Ground-state bootstrap of coupled anharmonic modes

On the whole of ℝ², with ħ = 1, H = ½(p_x² + p_y²) + V and
  V = −2x² + x⁴ + 0.5y² + 0.5y⁴ + 0.25xy³ + y³.
Bound the ground energy E₀ on both sides.

Bounds, including derived ones, are rounded outwards (lower ones down, upper ones up). Widths, growth factors and percentages come from the printed numbers, and keep two significant digits.

The partial derivatives of V are
  V_x = 4x³ + 0.25y³ − 4x
  V_y = 0.75xy² + 2y³ + 3y² + y
Stationarity, ⟨[H, O]⟩ = 0, gives
  O = xp_x: ⟨p_x²⟩ = 4⟨x⁴⟩ + 0.25⟨xy³⟩ − 4⟨x²⟩
  O = yp_y: ⟨p_y²⟩ = 0.75⟨xy³⟩ + 2⟨y⁴⟩ + 3⟨y³⟩ + ⟨y²⟩
  O = p_x: 4⟨x³⟩ + 0.25⟨y³⟩ − 4⟨x⟩ = 0
  O = p_y: 0.75⟨xy²⟩ + 2⟨y³⟩ + 3⟨y²⟩ + ⟨y⟩ = 0
So E₀ = ⟨ε⟩, with ε = 3x⁴ + 0.75xy³ + 1.5y⁴ + 2.5y³ − 4x² + y².

Every state has ⟨O†O⟩ ≥ 0, and the ground state also has ⟨O†[H, O]⟩ ≥ 0, as O cannot lower its energy. For O = ∂_x + W, with a polynomial W, these are ⟨P⟩ ≥ 0 and ⟨N⟩ ≥ 0, where
  P = xV_x + W² − W_x, N = ½V_xx − 2WV_x + 0.5|∇W|², and likewise in the other variables.

From below:
  O = ∂_x + 0.1 + 0.4x − 0.5y + 0.3x² − 0.2xy − 0.7y²: P₁ = 4.09x⁴ − 0.12x³y − 0.38x²y² + 0.53xy³ + 0.49y⁴ + 0.24x³ − 0.46x²y − 0.36xy² + 0.7y³ − 3.78x² − 0.44xy + 0.11y² − 0.52x + 0.1y − 0.39
  O = ∂_y + 0.5 + 0.3x + 0.9y: P₂ = 0.75xy³ + 2y⁴ + 3y³ + 0.09x² + 0.54xy + 1.81y² + 0.3x + 0.9y − 0.65
  ε − 0.5P₁ − 0.5P₂ = 0.955x⁴ + 0.06x³y + 0.19x²y² + 0.11xy³ + 0.255y⁴ − 0.12x³ + 0.23x²y + 0.18xy² + 0.65y³ − 2.155x² − 0.05xy + 0.04y² + 0.11x − 0.5y + 0.52
This equals −0.8 + vᵀGv, where the positive pivots of G's Gaussian elimination show that it is a sum of squares:
  v = (y², xy, x², y, x, 1), G = [0.255, 0.055, 0.0836, 0.325, 0.02283, −0.1933; 0.055, 0.0228, 0.03, 0.06717, 0.004656, −0.05438; 0.0836, 0.03, 0.955, 0.110344, −0.06, −1.084; 0.325, 0.06717, 0.110344, 0.4266, 0.02938, −0.25; 0.02283, 0.004656, −0.06, 0.02938, 0.013, 0.055; −0.1933, −0.05438, −1.084, −0.25, 0.055, 1.32], pivots ≈ 0.26, 0.011, 0.91, 0.012, 0.0060, 0.050
Hence E₀ ≥ −0.8.

From above:
  O = ∂_x + 2.3x + 0.1y: N₃ = −18.4x⁴ − 0.8x³y − 1.15xy³ − 0.05y⁴ + 24.4x² + 0.8xy + 0.65
  O = ∂_y + 0.1x + 2.1y: N₄ = −0.15x²y² − 3.55xy³ − 8.4y⁴ − 0.6xy² − 12.6y³ + 0.55xy − 1.2y² + 3y + 2.71
  −ε − 0.17N₃ − 0.23N₄ + 0.01V_x + 0.21V_y = 0.128x⁴ + 0.136x³y + 0.0345x²y² + 0.262xy³ + 0.4405y⁴ + 0.04x³ + 0.2955xy² + 0.8205y³ − 0.148x² − 0.2625xy − 0.094y² − 0.04x − 0.48y − 0.7338
This equals −0.97 + vᵀGv:
  v = (y², xy, x², y, x, 1), G = [0.4405, 0.131, −0.0335, 0.41025, 0.0082, −0.244; 0.131, 0.1015, 0.068, 0.13955, 0.0143, −0.137; −0.0335, 0.068, 0.128, −0.0143, 0.02, −0.08; 0.41025, 0.13955, −0.0143, 0.394, 0.00575, −0.24; 0.0082, 0.0143, 0.02, 0.00575, 0.012, −0.02; −0.244, −0.137, −0.08, −0.24, −0.02, 0.2362], pivots ≈ 0.44, 0.063, 0.028, 0.0061, 0.0055, 0.021
Hence E₀ ≤ 0.97.

Give weight 1 to x and y and weight 2 to each momentum. Both conditions, for all O up to a total weight, and stationarity, for products of two such O, form a semidefinite program in the moments. Its least and greatest ⟨H⟩ bound E₀, and its duals are checked exactly. The width between the bounds is relative to the zero-point energy, E₀ − min V ≈ 1.89.

constraints | free moments | lower | upper | width | seconds
⟨V⟩ with position moments only | 14 | −1.6221 | none | — | 0.01
weight 2, without ⟨O†[H, O]⟩ ≥ 0 | 11 | −0.71 | none | — | 0.02
weight 2 (8 operators) | 17 | −0.71 | 0.87 | 0.84 | 0.03
weight 3 (16 operators) | 35 | 0.213 | 0.60 | 0.20 | 0.09
weight 4 (30 operators) | 52 | 0.26582 | 0.346 | 0.042 | 0.4
weight 5 (50 operators) | 85 | 0.2665573 | 0.26714 | 3.1×10⁻⁴ | 2
weight 6 (80 operators) | 115 | 0.26656637 | 0.2665701 | 2.0×10⁻⁶ | 15
weight 7 (120 operators) | 167 | 0.26656657 | 0.26656662 | 2.6×10⁻⁸ | 65

Trial states give E₀ ≤ 0.306 (Hartree product) and E₀ ≤ 0.26656659 (44 oscillator states a variable). The bootstrap's upper bound passes the first at weight 5.

With constraints left out at weight 5, each bound's distance from the opposite end of the best interval, [0.26656657, 0.26656659], grows by the factor in brackets:

restriction | lower | upper
momenta appear in no product | 0.219 (×5100) | 0.71 (×770)
⟨O†O⟩ only without momenta | 0.2626 (×430) | 0.291 (×43)
⟨O†[H, O]⟩ ≥ 0 only to weight 4, stationarity kept | 0.26582 (×80) | 0.346 (×140)
⟨O†O⟩ only to weight 4 | 0.26645 (×13) | 0.283 (×29)
no O of weight 5 acts on y | 0.26640 (×18) | 0.2742 (×13)

The same constraints bound other means. The further columns are uncertified.

mean of | certified at weight 5 | a loose optimum at weight 2, without ⟨O†[H, O]⟩ ≥ 0 | Hartree product state
x | [0.3254, 0.3275] | 0.043 | 0.33
y | [−0.66285, −0.66210] | −0.60 | −0.61
x² | [0.64837, 0.64889] | 1.11 | 0.62
y² | [0.8981, 0.8992] | 1.13 | 0.79
xy | [−0.3344, −0.3329] | −0.45 | −0.20
x⁴ | [0.8696, 0.8707] | 1.25 | 0.81
p_x² | [0.7032, 0.7048] | 0.28 | 0.68

The covariance of x and y is in [−0.1190, −0.1158], so they are anticorrelated. A Gaussian with variances 0.42 and 0.39, centred at (0.17, −0.55), gives E₀ ≤ 0.453, above the best upper bound by 9.9% of the zero-point energy. The harmonic approximation min V + ½Σω, with min V ≈ −1.622 and ω ≈ 1.91, 3.36, gives 1.013, which is provably too high.